Barta bounds for the 8iφ level of BH⁵⁺ at R = 4

An electron in ℝ³ has H = −½Δ − 5/r_A − 1/r_B in atomic units, with A and B fixed 4 apart. With ξ = (r_A+r_B)/4 and η = (r_B−r_A)/4, 8iφ is ρ³e^(3iφ)f(ξ)g(η), in cylindrical ρ and φ, where f has one node and g has 3 nodes. We enclose its energy E without any integral.

Bounds are rounded outwards (lower ones down, upper ones up). Gaps come from the printed bounds.

For E = −(1/8)p², 2r_Ar_B(H−E) acts on fg as the sum of
X = −(ξ²−1)∂² − 8ξ∂ + p²(ξ²−1) − 24ξ and Y = −(1−η²)∂² + 8η∂ + p²(1−η²) − 16η.
X's second eigenvalue α and Y's fourth β grow with p and cancel at 8iφ, so α + β ≥ 0 at some p proves E ≥ −(1/8)p². Barta's inequality, applied between the nodes, keeps them within the ranges of Xf/f and Yg/g for trial functions with the right numbers of nodes. These ratios have poles unless Xf and Yg vanish at the nodes.

From below, take p = 1.51, t = (ξ−1)/(ξ+1) in [0,1), and f = (ξ+1)^(3.948) e^(−1.51ξ)h(t). Then Xf/f has the term (3.02×7.948 − 24)ξ ≥ 0.00296, and the rest is −27.7150 − 27.4307t − [t(1−t)²h″ + (4 − 0.144t − 9.896t²)h′]/h. Put h = (t−0.6461)exp(∫v dt) with v ≈ 1.3845, which makes Xf vanish at 0.6461. That makes the rest
−27.0621 − 15.5032t + 14.7662t² − 1.9169t³,
whose turning and end values are −27.0621 at t = 0, −31.4628 at 0.59 and −29.7161 at 1. Adding the ξ term's 0.00296, α ≥ −31.460.
Put g = (η+0.365)(η−0.187)(η−0.642)exp(∫v dη) with v = ℓ + (η+0.365)(η−0.187)(η−0.642)(0.001), where ℓ ≈ 1.1500 + 0.0676η − 0.0381η² has the least degree that makes Yg vanish at −0.365, 0.187 and 0.642. Then Yg/g = 2.2801 − 16η − 2.2801η² − (1−η²)(1.3900 + 0.0780η − 0.0811η² − 0.0029η³ + 0.0016η⁴ − (8×10⁻⁵)η⁵ + (1×10⁻⁶)η⁶) + 8η(1.1500 + 0.0674η − 0.0386η² + 0.001η³) − (−30.7587 − 7.1490η − 0.3641η² + 0.2304η³ − 0.006η⁴), the last bracket coming from differentiating the factor (η+0.365)(η−0.187)(η−0.642). That is
31.6487 + 0.2713η + 0.0947η² − 0.4580η³ − 0.0688η⁴ − 0.0028η⁵ + 0.0016η⁶ − (8×10⁻⁵)η⁷ + (1×10⁻⁶)η⁸,
whose turning and end values are 31.8659 at η = −1, 31.5829 at −0.39, 31.7465 at 0.49 and 31.4867 at 1. So β ≥ 31.486, α + β ≥ 0.026, and E ≥ −(1/8)(1.51)² ≥ −0.2851. Here and below, coefficients are shown rounded, but each step and value uses the exact ones.

From above, take p = 1.42, and f = (ξ+1)^(4.45) e^(−1.42ξ)h(t). Then Xf/f has the term (2.84×8.45 − 24)ξ ≤ −0.002, and the rest is −30.438 − 33.153t − [t(1−t)²h″ + (4 + 1.22t − 10.9t²)h′]/h. Put h = (t−0.686)exp(∫v dt) with v ≈ 2.163, which makes Xf vanish at 0.686. That makes the rest
−33.258 − 23.885t + 28.605t² − 4.678t³,
whose turning and end values are −33.258 at t = 0, −38.651 at 0.47 and −33.216 at 1. Adding the ξ term's −0.002, α ≤ −33.21.
Put g = (η+0.36)(η−0.19)(η−0.64)exp(∫v dη) with v ≈ 1.198 + 0.014η − 0.227η², which makes Yg vanish at −0.36, 0.19 and 0.64. Then Yg/g = 2.016 − 16η − 2.016η² − (1−η²)(1.449 − 0.422η − 0.544η² − 0.006η³ + 0.052η⁴) + 8η(1.198 + 0.014η − 0.227η²) − (−31.173 − 8.303η + 0.132η² + 1.363η³)
= 31.740 + 2.309η − 0.046η² − 3.595η³ − 0.596η⁴ − 0.006η⁵ + 0.052η⁶,
whose turning and end values are 32.442 at η = −1, 30.987 at −0.49, 32.419 at 0.44 and 29.858 at 1. So β ≤ 32.45, α + β ≤ −0.76, and E ≤ −(1/8)(1.42)² ≤ −0.252.

At p = 1.51, α's floor −31.460 becomes −35.12 with the node 0.6461 at 0.6361 and −33.22 with the node 0.6461 at 0.6561. At p = 1.51, β's floor 31.486 becomes 26.35 with the node −0.365 at −0.415, 7.95 with the node −0.365 at −0.315, 4.22 with the node 0.187 at 0.137, 15.64 with the node 0.187 at 0.237, −0.34 with the node 0.642 at 0.592, 12.67 with the node 0.642 at 0.692 and 31.483 without the coefficient 0.001. Without (ξ+1)^(3.948), Xf/f would fall like −11.92ξ and give no bound.

Tuning p, the nodes and the polynomials in the two exponents, of the listed degrees in t and η, gives these bounds on E. It starts from a fit to the finite-difference results below. The slack is how far the floors lie under α and β at the true p.
degrees | lower | upper | gap/(−E) | slack under α, β | time
1, 3 | −0.284 | −0.261 | 8.1% | 0.2, 0.003 | 0.1 s
1, 4 | −0.284 | −0.261 | 8.1% | 0.2, 6×10⁻⁵ | 0.1 s
2, 5 | −0.2830 | −0.2816 | 0.50% | 0.05, <10⁻⁶ | 0.2 s
2, 6 | −0.2830 | −0.2816 | 0.50% | 0.05, <10⁻⁶ | 0.2 s
3, 7 | −0.28266 | −0.28239 | 0.096% | 0.003, <10⁻⁶ | 0.2 s
4, 9 | −0.282645 | −0.282628 | 0.0060% | 0.0009, <10⁻⁶ | 0.2 s
5, 11 | −0.2826395 | −0.2826356 | 0.0014% | 6×10⁻⁵, <10⁻⁶ | 0.5 s

Finite differences, uncertified, give E ≈ −0.282639 and α = −β ≈ −31.65, with f vanishing at t ≈ 0.648 and g vanishing at η ≈ −0.365, 0.187 and 0.642.